A spin-7 Bose gas with collision energies 2, 8, 1, 1, 5, 3, 0, 4: bounds for all particle numbers

N bosons of spin f = 7 share one spatial mode, so each has 15 states. With n_F the number of pairs of total spin F = 0, 2, 4, 6, 8, 10, 12, 14,
H = 2 n₀ + 8 n₂ + n₄ + n₆ + 5 n₈ + 3 n₁₀ + 4 n₁₄.
Bound the ground-state energy E_N for every N, and the energy per pair e = lim 2E_N/N².

Bounds are rounded outwards (lower ones down, upper ones up), and the certificate's constant and x_F terms down. Gaps and percentages come from the printed numbers.

The energy per pair is linear in the fractions x_F of pairs with each F, and any condensate bounds it from above. In one Zeeman state the x_F are squared Clebsch–Gordan coefficients, and the energies are about 4 for |7⟩, 2.074 for |6⟩, 2.651 for |5⟩, 3.299 for |4⟩, 2.657 for |3⟩, 2.476 for |2⟩, 3.286 for |1⟩ and 3.034 for |0⟩. The lowest has x = (0, 0, 0, 0, 0, 0, 13/27, 14/27). Among all superpositions of two Zeeman states, the following have the two lowest interior minima. The state √p |6⟩ + √(1 − p) |−2⟩ has at most (56/27) p² + 2.4765 (1 − p)² + 3.3621 p(1 − p), which is at most 1.945 at p = 0.669. The state √p |6⟩ + √(1 − p) |−1⟩ has at most (56/27) p² + 3.2858 (1 − p)² + 3.4081 p(1 − p), which is at most 2.004 at p = 0.81. Varying all 15 amplitudes gives e ≤ 1.945, with x ≈ (0, 0, 0.05306, 0.16260, 0.01392, 0.19620, 0.30667, 0.26755).

For k = 1, …, 14, the rank-k multipole's square, N + 2 Σ R_k(F) n_F with the 6j symbol R_k(F) = 15{7 7 F; 7 7 k}, isn't negative. So G_k = Σ R_k(F) x_F ≥ −1/(N − 1), which tends to 0. Minimizing over the x_F under such conditions bounds e from below. Start from e ≥ 0 at x₁₂ = 1, and each time impose the violated one that gains most. Only the closest runners-up are named, and bounds come from the unrounded minima.
1. G₃ = (−18564 x₀ − 12867 x₂ − 2549 x₄ + 6405 x₆ + 7890 x₈ + 81 x₁₀ − 8567 x₁₂ + 8281 x₁₄)/18564 is −0.461 there. Imposing G₃ ≥ 0 gives e ≥ 0.572, at x₆ ≈ 0.572 and x₁₂ ≈ 0.428. In its place, G₂ (which was −0.27) would give 0.344 and G₄ (which was −0.18) would give 0.304.
2. G₄ ≈ x₀ + 0.5079 x₂ − 0.1959 x₄ − 0.4307 x₆ + 0.0043 x₈ + 0.3929 x₁₀ − 0.1796 x₁₂ + 0.2583 x₁₄ is −0.323 there. Imposing G₄ ≥ 0 gives e ≥ 1.497, at x₀ ≈ 0.222, x₆ ≈ 0.640 and x₁₀ ≈ 0.138. In its place, G₁ (which was −0.19) would give 0.907, G₁₀ (which was −0.18) would give 0.781 and G₁₁ (which was −0.021) would give 0.771.
3. G₇ = (−8398 x₀ + 1121 x₂ + 2297 x₄ − 3027 x₆ + 2193 x₈ − 1531 x₁₀ + 2977 x₁₂ + 169 x₁₄)/8398 is −0.478 there. Imposing G₇ ≥ 0 gives e ≥ 1.745, at x₆ ≈ 0.2107, x₁₀ ≈ 0.2641, x₁₂ ≈ 0.3395 and x₁₄ ≈ 0.1857. In its place, G₁ (which was −0.62) would give 1.692.
4. G₂ = (12376 x₀ + 10423 x₂ + 6286 x₄ + 973 x₆ − 3932 x₈ − 6269 x₁₀ − 3302 x₁₂ + 8281 x₁₄)/12376 is −0.0835 there. Imposing G₂ ≥ 0 gives e ≥ 1.754, at x₀ ≈ 0.01715, x₆ ≈ 0.21004, x₁₀ ≈ 0.19192, x₁₂ ≈ 0.34739 and x₁₄ ≈ 0.23350.
5. G₁₁ ≈ −x₀ + 0.4559 x₂ − 0.2299 x₄ − 0.0426 x₆ + 0.3713 x₈ + 0.1123 x₁₀ + 0.0069 x₁₂ + 5×10⁻⁵ x₁₄ is −0.00214 there. Imposing G₁₁ ≥ 0 gives e ≥ 1.757, at x₀ ≈ 0.015, x₆ ≈ 0.205, x₁₀ ≈ 0.190, x₁₂ ≈ 0.352 and x₁₄ ≈ 0.238.
All 14 now hold. As Σ x_F = 1,
2 x₀ + 8 x₂ + x₄ + x₆ + 5 x₈ + 3 x₁₀ + 4 x₁₄ ≥ 1.7573 + 2.156 G₃ + 3.433 G₄ + 0.5886 G₂ + 1.623 G₁₁ + 4.7577 x₂ + 0.2855 x₄ + 1.8961 x₈,
so for every N, 1.7573 N(N − 1) − 7.8006 N ≤ 2E_N ≤ 1.945 N(N − 1). This certificate is rounded.

Unrounded, the best condensate has, for k ≤ 8, G₁ ≈ 0.20, G₂ ≈ 0.033, G₃ ≈ 0.033, G₄ ≈ 0.011, G₅ ≈ 0.15, G₆ ≈ 0.083, G₇ ≈ 0.038, G₈ ≈ 0.13. With its energy rounded up to 1.945, the excess of 0.1877 over 1.7573 comes from the certificate's terms (multiplier times value in the unrounded state), led by 2.156·0.0334 for G₃ (38%), 3.433·0.0107 for G₄ (20%), 1.8961·0.0139 for x₈ (14%), 0.5886·0.0331 for G₂ (10%) and 1.623·0.0102 for G₁₁ (9%).

Any q of the bosons have at least the q-particle ground energy, so that energy per pair also bounds e. It can be taken for the plain H, or after subtracting the best multiples of the G_k.
q | levels | e ≥, plain | e ≥, with G_k | gap | time
2 | 8 | 0.000 | 1.757 | 24% | 3 ms
3 | 32 | 0.922 | 1.767 | 23% | 0.2 s
4 | 126 | 1.155 | 1.770 | 22% | 0.7 s
Gaps are shares of 41/15 − 1.945, the gain over the mean pair energy. So 1.770 ≤ e ≤ 1.945, with the lower bound from the row q = 4, whose own certificate isn't printed. With the energy capped at that upper bound, the linear program proves that the optimal condensate has x₀ ≤ 0.046 and a spin per boson, √(56 G₁), of at most 5.74.

At finite N, the bounds on E_N are:
N | ≥ (same certificate) | ≥ (linear program at this N) | ≤ (diagonalization) | ≤ (condensate)
4 | −5.1 | 0.9 | 7.0 | 11.7
5 | −2.0 | 2.6 | 14.0 | 19.5
6 | 2.9 | 7.2 | 22.8 | 29.2
8 | 18.0 | 22.3 | 45.3 | 54.5